Matching powers in a factorization for a three-term power-law potential in three dimensions

(a) A particle in three dimensions has H = −∇² + V with V = r²/4 − r + 2/r (ħ²/2m = 1). E₀ is its lowest energy. Choose the factorization so as to cancel as much of V as possible. Does it give E₀ exactly?
(b) As in (a), with V = 9r²/4 − 3r + 2/r.

Bounds are rounded outwards (lower ones down, upper ones up). Percentages come from the rounded numbers as printed.

(a) The ground state has no node, so work among radial states. Here ∇²ψ = ψ″ + 2ψ′/r, with weight r².

For real W(r), integrating ‖ψ′ + Wψ‖² by parts gives H = A†A + U, with A = d/dr + W and U = V + div W − W², where div W = W′ + 2W/r (it is enough to treat ψ that vanish near r = 0). As A†A ≥ 0, E₀ ≥ inf U, and a number lies under U if the difference can be written with no negative term. Take W = ar + b, and cancel the coefficients in U of
  r²: 1/4 − a² = 0, take a = 1/2
  r: −2ab − 1 = −b − 1 = 0, so b = −1

With W = r/2 − 1,
  div W = 3/2 − 2/r and W² = r²/4 − r + 1
  U = 1/2
is constant. A annihilates χ = exp(−∫W), and χ = e^(r − r²/4) has finite energy. So E₀ = 1/2 exactly.

For comparison: take ψ = (1 + r/2)φ with φ = r^(7/2) e^(−2r), so that ψ′/φ = −r + 1/4 + 7/(2r). Averaging over the normalized φ², ⟨rⁿ⁺¹⟩/⟨rⁿ⟩ = (n + 10)/4, so ⟨1/r²⟩ = 2/9, ⟨1/r⟩ = 4/9, ⟨r⟩ = 5/2, ⟨r²⟩ = 55/8 and ⟨r⁴⟩ = 2145/32. Then
  norm = ⟨r²/4 + r + 1⟩ = 55/32 + 5/2 + 1 = 167/32
  kinetic = ⟨r² − r/2 − 111/16 + 7/(4r) + 49/(4r²)⟩ = 55/8 − 5/4 − 111/16 + 7/9 + 49/18 = 35/16
  potential = ⟨r⁴/16 − 3r²/4 − r/2 + 2 + 2/r⟩ = 2145/512 − 165/32 − 5/4 + 2 + 8/9 = 3097/4608
and E₀ ≤ (35/16 + 3097/4608)/(167/32) = 13177/24048 < 0.548. That is too high by 7.5% of the zero-point energy (0.641).

(b) Take W = ar + b, and cancel the coefficients in U of
  r²: 9/4 − a² = 0, take a = 3/2
  r: −2ab − 3 = −3b − 3 = 0, so b = −1

With W = 3r/2 − 1,
  div W = 9/2 − 2/r and W² = 9r²/4 − 3r + 1
  U = 7/2
is constant. A annihilates χ = exp(−∫W), and χ = e^(r − 3r²/4) has finite energy. So E₀ = 7/2 exactly.

For comparison: the state ψ = e^(−a²r²/2) has ⟨rⁿ⁺²⟩/⟨rⁿ⟩ = (n + 3)/(2a²) and ⟨r⟩ = 2/(√π·a), and kinetic energy 3a²/2. So ⟨H⟩ = 3a²/2 + 27/(8a²) − 6/(√π·a) + 4a/√π, which has a minimum near a = 0.905, and a = 5/6 gives E₀ ≤ 25/24 + 243/50 − 36/(5√π) + 10/(3√π) < 3.721. That is too high by 9.7% of the zero-point energy (2.27).